Casimir bounds for Mn₆Cr as a centred wheel with 6 spokes

Sites 1…6 are Mn²⁺ (s = 5/2); site 7 is Cr³⁺ (s = 3/2). H = Σ J Sᵢ·Sⱼ over 12 bonds (model values, cm⁻¹):
J = 10 on 1–2, 1–6, 1–7, 2–3, 2–7, 3–4, 3–7, 4–5, 4–7, 5–6, 5–7, 6–7
Bound E₀, the lowest of its 186,624 energies, by splitting H into solvable pieces.

Bounds are rounded outwards (lower ones down, upper ones up). Gaps, the slack and its shares come from the printed numbers.

If H is a sum of pieces, E₀ is at least the sum of their lowest eigenvalues. S(A) sums the spins on the sites A, so S(A)² = Σ s(s+1) + 2Σ Sᵢ·Sⱼ. Two such spins of sizes a and b, coupled to c (written a ⊗ b → c), have S(A)·S(B) = [c(c+1) − a(a+1) − b(b+1)]/2. Images are under the 12 symmetries generated by (2 6)(3 5) and (1 2 3 4 5 6).

Minimizing each bond, E₀ ≥ −6×10×(5/2)×(5/2 + 1) − 6×10×(3/2)×(5/2 + 1) = −840. That would need S₇·S(1…6) = −6×5.25 = −31.5, below its minimum −24.

A star is a site with some of its neighbours. A linear program shares the couplings among stars:
  5 S₇·S(1…6) ≥ −5×(3/2)×(15 + 1) = −120
  5 S₁·S(2,6,7) ≥ −5×(5/2)×(13/2 + 1) = −93.75; likewise S₂·S(1,3,7), S₃·S(2,4,7), S₄·S(3,5,7), S₅·S(4,6,7) and S₆·S(1,5,7)
Pairs in several pieces get their full J: 2×5 = 10 on 1–2, 1–7 (and pairs equivalent by symmetry). So E₀ ≥ −120 − 6×93.75 = −682.5. No weights do better: ⟨Sᵢ·Sⱼ⟩ = −7.375 on 1–2, 1–6, 2–3, 3–4, 4–5, 5–6; −4 on 1–7, 2–7, 3–7, 4–7, 5–7, 6–7 obeys all such inequalities at this energy. But it makes S(1,2,7)² = 21.25 + 2×(−7.375 − 2×4) = −9.5, below its minimum 0.75.

Adding triangles:
  2.5 S₁·S(2,6) ≥ −2.5×(5/2)×(5 + 1) = −37.5; likewise S₂·S(1,3), S₃·S(2,4), S₄·S(3,5), S₅·S(4,6) and S₆·S(1,5)
  2.5 S(1,2,7)² ≥ 2.5×(1/2)×(3/2) = 1.875; likewise S(1,6,7)², S(2,3,7)², S(3,4,7)², S(4,5,7)² and S(5,6,7)²
Pairs in several pieces get their full J: 5 + 2×2.5 = 10 on 1–2; 2×5 = 10 on 1–7 (and pairs equivalent by symmetry). Subtract the squares' s(s+1) terms, 30×8.75 + 15×3.75 = 318.75. So E₀ ≥ −6×37.5 + 6×1.875 − 318.75 = −532.5. Bicliques such as S(1,3)·S(2,7) gain nothing.

S(A)², S(B)² and S(A)·S(B) commute, so mixed pieces are solvable too, bonded or not:
  (49/20) S₇·S(1…6) + (3/5) S(1…6)² is least at 3/2 ⊗ 3 → 3/2: (49/20)×(−6) + (3/5)×12 = −15/2
  (79/20) S₁·S(2,6,7) + (9/10) S(2,6,7)² is least at 5/2 ⊗ 9/2 → 2: (79/20)×(−55/4) + (9/10)×(99/4) = −2563/80 [6 images]
  −(3/5) S₁·S(3,4,5) + (9/40) S(3,4,5)² is least at 5/2 ⊗ 5/2 → 5: −(3/5)×(25/4) + (9/40)×(35/4) = −57/32 [6 images]
  −(9/4) S₁·S₃ ≥ −(9/4)×(5/2)×(5/2) = −225/16; likewise S₁·S₅, S₂·S₄, S₂·S₆, S₃·S₅ and S₄·S₆
Pairs in several pieces get their full J: 2×79/20 + 6/5 + 2×9/20 = 10 on 1–2; 9/5 + 6/5 + 9/20 − 2×3/5 − 9/4 = 0 on 1–3; 6/5 − 2×3/5 = 0 on 1–4; 79/20 + 49/20 + 2×9/5 = 10 on 1–7 (and pairs equivalent by symmetry). Subtract the squares' s(s+1) terms, (27/5)×(15/4) + (369/20)×(35/4) = 2907/16. So E₀ ≥ −15/2 − 6×2563/80 − 6×57/32 − 6×225/16 − 2907/16 = −19059/40.

Any state's mean energy bounds E₀ from above. A collinear state with 2, 4, 6 down frustrates 1–7, 3–7, 5–7 and gives −6×62.5 − 3×37.5 + 3×37.5 = −375. In a coupled state Sᵢ acts as gᵢS(A) (projection theorem), with g = 1 at first. Joining A to B adds the energy K times the product S(A)·S(B), where K = Σ J gᵢgⱼ over the bonds between them:
  Align S(1,3,5) to 15/2: g = 1/3.
  Align S(2,4,6) to 15/2: g = 1/3.
  S(1,3,5) with S(2,4,6), 15/2 ⊗ 15/2 → 2: product (6 − 63.75 − 63.75)/2 = −60.75, K = 6×10×(1/3)×(1/3) = 20/3, energy −405; g scales by 1/2 and 1/2.
  S(1…6) with S₇, 2 ⊗ 3/2 → 1/2: product (0.75 − 6 − 3.75)/2 = −4.5, K = 6×10×(1/6) = 10, energy −45.
So E₀ ≤ −405 − 45 = −450, with S = 1/2.

method | certified E₀ | relative gap to −463.60
12 bonds | ≥ −840.00 | 81%
+ 81 stars | ≥ −682.50 | 47%
+ 6 triangles | ≥ −532.50 | 15%
+ 6 bicliques | ≥ −532.50 | 15%
19 pieces as above | ≥ −476.48 | 2.8%
best mixed pieces found (0.1 s) | ≥ −476.26 | 2.7%
SDP, ⟨O†O⟩ ≥ 0 for O linear in the spins (4 moments, <0.1 s) | ≥ −553.13 | 19%
SDP, O quadratic (34 moments, 0.1 s) | ≥ −465.11 | 0.33%
collinear | ≤ −375.00 | 19%
coupled | ≤ −450.00 | 2.9%
matrix-product state (54 multiplets kept, S = 1/2, 1 s) | ≤ −463.60 | 0

Uncertified ⟨Sᵢ·Sⱼ⟩, averaged over images, in the matrix-product state (coupled state in brackets): −6.98 (−6.75) on 1–2, −0.75 (−0.75) on 1–7. The last split's slack, −463.6 + 476.475 = 12.875, divides among its pieces by how far their means in that state (from unrounded correlations) exceed their minima:
piece | mean | minimum | share with images
3.95 S₁·S(2,6,7) + 0.9 S(2,6,7)² | −31.04 | −32.0375 | 46%
−2.25 S₁·S₃ | −13.26 | −14.0625 | 37%
−0.6 S₁·S(3,4,5) + 0.225 S(3,4,5)² | −1.44 | −57/32 | 16%
2.45 S₇·S(1…6) + 0.6 S(1…6)² | −7.425 | −7.5 | 1%